Bosons at fillings 1/2, 2 and 6 of the lowest Landau level, with V₀ = 1, V₂ = 0.1 and V₄ = 0.5

Spinless bosons on the infinite plane are confined to the lowest Landau level, with ν particles per flux quantum. A pair with relative angular momentum m costs Vₘ, with V₀ = 1, V₂ = 0.1 and V₄ = 0.5, and all others zero. We bound e, the least energy per particle, in this projected model.

Bounds are rounded outwards: lower ones down, and upper ones (the trial states' energies) up. Gaps and percentages come from the printed numbers.

The guiding centres Rⱼ have a structure factor s = ⟨|Σⱼ exp(ik·Rⱼ)|²⟩/N ≥ 0, averaged over angles and without the mean density's peak. Write x = k² and [f] = ∫s f exp(−x/2) dx. A particle has on average aₘ = 2ν − 2(−1)ᵐ + [Lₘ] ≥ 0 partners of relative angular momentum m, with Laguerre's Lₘ(x). The statistics make aₘ = 0 for odd m. With U = L₀ + 0.1L₂ + 0.5L₄ = 8/5 − (11/5)x + (31/20)x² − (1/3)x³ + (1/48)x⁴, e = ½ΣVₘaₘ = 1.6ν − 1.6 + [U]/2. Since s ≥ 0, any W ≤ U has [W] ≤ [U]. A certificate is a W whose moment the constraints bound from below. Interval arithmetic proves each inequality for all x > 0.

ν = 1/2.
W = 0.704L₀ − 0.168L₁ − 0.05L₃ + 0.474L₄ − 0.007L₅ + 0.001L₇ = 0.954 − 1.55x + 2.645x²/2 − 1.811x³/6 + 0.474x⁴/24 − 0.014x⁵/120 + 0.007x⁶/720 − 0.001x⁷/5040 ≤ U

x | 0.5 | 1 | 2 | 2.7 | 4 | 7.9 | 10 | 15
U | 0.847 | 0.638 | 1.067 | 1.506 | 1.600 | −2.245 | 9.600 | 247
W | 0.473 | 0.444 | 1.042 | 1.505 | 1.570 | −2.251 | 9.442 | 245

So [W] = 2.804 − 1.908ν + 0.704a₀ + 0.474a₄, and e ≥ −0.8 + 0.925 = 0.125.

ν = 2.
W = −0.33L₁ − 0.02L₃ + 0.49L₄ = 0.14 − 1.57x + 2.88x²/2 − 1.94x³/6 + 0.49x⁴/24 ≤ U

x | 0.5 | 1 | 2 | 4 | 7 | 10 | 18.7
U | 0.847 | 0.638 | 1.067 | 1.600 | −2.163 | 9.600 | 870
W | −0.324 | −0.293 | 0.500 | 1.433 | −2.173 | 9.273 | 857

So [W] = 1.68 − 0.28ν + 0.49a₄, and e ≥ 1.6 + 0.56 = 2.16.

ν = 6. Use the same certificate.

So [W] = 1.68 − 0.28ν + 0.49a₄, and e ≥ 8.

From above, a condensate with one vortex in each cell of area 2π has e = νΣU(G²) exp(−G²/2), over all reciprocal vectors. The triangular lattice's first shells, of six each, have G² = 4π/√3 times 1, 3 and 4, where U = −2.348, 1927 and 7873. The table sums all shells, unrounded. Laughlin's 1/p state has aₘ = 0 for m < p, so its energy is at most the largest that the constraints then allow.

State | ν = 1/2 | ν = 2 | ν = 6
triangular vortex lattice | 0.734 | 2.94 | 8.80
square vortex lattice | 1.014 | 4.06 | 12.17
Laughlin fluid | 1.374 (1/2) | – | –
domains of Laughlin's 1/2 and a vortex lattice | – | 3.24 (lattice at ν = 9/4) | –

Optimized lower bounds follow, first from the pair constraints up to a given m, and last with one group of them left out.

Constraints | ν = 1/2 | ν = 2 | ν = 6 | Time
m ≤ 4 | 0.107 | 2.19 | 8.05 | 0.02 s
m ≤ 5 | 0.107 | 2.19 | 8.05 | 0.02 s
m ≤ 7 | 0.128 | 2.19 | 8.05 | 0.02 s
m ≤ 11 | 0.134 | 2.19 | 8.05 | 0.03 s
m ≤ 15 | 0.134 | 2.19 | 8.05 | 0.03 s
m ≤ 19 | 0.135 | 2.19 | 8.05 | 0.04 s
m ≤ 19 without the statistics' zeros | 0 | 1.34 | 6.73 | –
m ≤ 19 without aₘ ≥ 0 | −1.001 | 1.19 | 7.06 | –

With gaps relative to the best trial energy:
At ν = 1/2, 0.135 ≤ e ≤ 0.734 (82%).
At ν = 2, 2.19 ≤ e ≤ 2.94 (26%).
At ν = 6, 8.05 ≤ e ≤ 8.80 (8.5%).

The first amplitudes at the relaxations' optima are uncertified, and 0 means under 0.0005.

m | 0 | 2 | 4 | 6
ν = 1/2: aₘ with pair constraints | 0 | 2.70 | 0 | 6.71
in the best trial state | 1.16 | 3.07 | 0 | 4.29
ν = 2: aₘ with pair constraints | 3.03 | 13.55 | 0 | 12.36
in the best trial state | 4.64 | 12.26 | 0 | 17.14
ν = 6: aₘ with pair constraints | 12.30 | 38.12 | 0 | 46.07
in the best trial state | 13.92 | 36.79 | 0 | 51.43